Heat-bath dynamics of the paths of a 3-state Markov chain

A doubly infinite sequence of the letters a, b, c is a stationary Markov chain, whose transition matrix is [[2,1,1], [2,1,1], [1,1,2]]/4. At rate 1 each site is redrawn given all the others. Bound the generator's gap Δ in equilibrium.

All bounds are rounded outwards (lower ones down, upper ones up). The percentage width comes from the printed bounds, as does the percentage after “at least”, which is rounded down.

Minus the generator is H = Σhᵢ, with projectors hᵢ = 1 − (conditional average over site i). In each context, with a dot for that site, the odds of a:b:c are
4:2:1 in a·a b·a
2:1:1 in a·b b·b
2:1:2 in a·c b·c
1:1:1 in c·a
1:1:2 in c·b
1:1:4 in c·c

Path coupling gives Δ ≥ κ if a one-site difference between two copies always heals faster, by κ, than it spreads. The difference heals at rate 1, and spreads at the total variation by which it shifts a neighbour's law. When the site beyond is a, b, c, that is:
difference | left | right | worst total
a/b | 3/28, 3/28, 1/6 | 0, 0, 0 | 1/6
a/c | 9/35, 9/35, 1/3 | 5/21, 1/4, 4/15 | 3/5
b/c | 3/20, 3/20, 1/6 | 5/21, 1/4, 4/15 | 13/30
So κ = 1 − 3/5 = 2/5.

H² is H plus anticommutators, and only nearby ones can be negative. They obey {hᵢ,hⱼ} ≥ −c(hᵢ + hⱼ), with c the largest canonical correlation below 1 between the two sites, given the rest. The leading cases, one for each nonzero value:
context | joint weights | c²
a··a | [[8,4,2], [4,2,1], [2,2,2]] | 53/980
a··b | [[4,2,2], [2,1,1], [1,1,2]] | 9/140
a··c | [[4,2,4], [2,1,2], [1,1,4]] | 13/200
c··a | [[4,2,1], [4,2,1], [4,4,4]] | 1/14
c··b | [[2,1,1], [2,1,1], [2,2,4]] | 1/12
So c ≤ 0.289: H² ≥ (1 − 2c)H gives Δ ≥ 0.422.

The transfer matrix on a, b, c is [[2,1,1], [2,1,1], [1,1,2]]/4. From x(4x − 1)(x − 1) = 0 its top eigenvalue is 1, with left vector (5, 3, 4) and right (1, 1, 1). So P(aa) = 5/24, P(ab) = 5/48, P(ac) = 5/48, P(ba) = 1/8, P(bb) = 1/16, P(bc) = 1/16, P(ca) = 1/12, P(cb) = 1/12, P(cc) = 1/6.

Upper bounds. A test function Σₓe^(ikx)uₓ gives Δ ≤ f/S, its Dirichlet form over its variance, per site. Below, [w] is 1 where the string w occurs and 0 elsewhere. For u = [c] at k = 0, f sums probability × rate × |change|² over one direction of each move that contributes: (c→b)b 1/12 × 1/4 × 1; a(c→a)a 5/192 × 4/7 × 1; a(c→a)b 5/192 × 1/2 × 1; a(c→a)c 5/96 × 2/5 × 1; a(c→b)a 5/192 × 2/7 × 1; a(c→b)c 5/96 × 1/5 × 1; b(c→a)a 1/64 × 4/7 × 1; b(c→a)b 1/64 × 1/2 × 1; b(c→a)c 1/32 × 2/5 × 1; b(c→b)a 1/64 × 2/7 × 1; b(c→b)c 1/32 × 1/5 × 1; c(c→a)a 1/24 × 1/3 × 1; c(c→a)b 1/24 × 1/4 × 1; c(c→a)c 1/12 × 1/6 × 1; c(c→b)a 1/24 × 1/3 × 1; c(c→b)c 1/12 × 1/6 × 1. S is the Fourier sum of the covariances at all distances. The best few distinct bounds from each length of string, with k the best multiple of π/2 or π/3 for each u:
u | mean | covariance at distance 0, 1, … | k | S | f | Δ ≤
[a] | 5/12 | 35/144, 5/144, 5/576 | 0 | 145/432 | 0.22386 | 0.667
[c] | 1/3 | 2/9, 1/18, 1/72 | 0 | 10/27 | 0.1934 | 0.523
[a] − [c] | 1/12 | 107/144, 13/72, 13/288 | 0 | 529/432 | 291/448 | 0.531
[b] − [c] | −1/12 | 83/144, 11/144, 11/576 | 0 | 337/432 | 1193/2240 | 0.683
[aa] | 5/24 | 95/576, 35/576, 5/576 | 0 | 535/1728 | 1171/4032 | 0.939
[cc] | 1/6 | 5/36, 1/18, 1/72 | 0 | 31/108 | 151/720 | 453/620
[aaa] | 5/48 | 215/2304, 95/2304, 35/2304 | 0 | 1465/6912 | 2071/8064 | 1.22
[ccc] | 1/12 | 11/144, 5/144, 1/72 | 0 | 79/432 | 251/1440 | 753/790
Optimizing u on 2, 3, 4, 5 sites (6, 18, 54, 162 parameters, 0.1 s) gives Δ ≤ 0.5092, 0.5088, 0.5087, 0.5087 at k = 0.

Lower bounds. Let εₘ be the least nonzero level of m consecutive terms with the worst fixed boundary. Terms more than 1 apart commute, so their products are ≥ 0, and ‖h‖ ≤ 1. Squaring the block and adding its translates, as Knabe did, then gives Δ ≥ (mεₘ − 1)/(m − 1). Gosset and Mozgunov's weights j(m + 1 − j) on the terms give (35/32)(ε₅ − 1/7) at m = 5. A semidefinite program also finds a γ for which H² − γH splits into positive m-term pieces and positive distant products, so Δ ≥ γ.
m | largest matrix | εₘ ≥ | that boundary | Knabe | Gosset–Mozgunov | unknowns in the program | γ | seconds
2 | 9 | 0.7113 | c…b | 0.4226 | 0.4226 | 27 | 0.4988 | 0.04
3 | 27 | 0.6183 | c…c | 0.427 | 0.442 | 324 | 0.5074 | 0.1
4 | 81 | 0.5775 | c…c | 0.436 | 0.449 | – | not run | 0.02
5 | 243 | 0.5563 | c…c | 0.445 | 0.452 | – | not run | 0.2

So 0.5074 ≤ Δ ≤ 0.5087, a width of 0.26% of the upper bound. The level ε₅ exceeds Δ by at least 9.3%.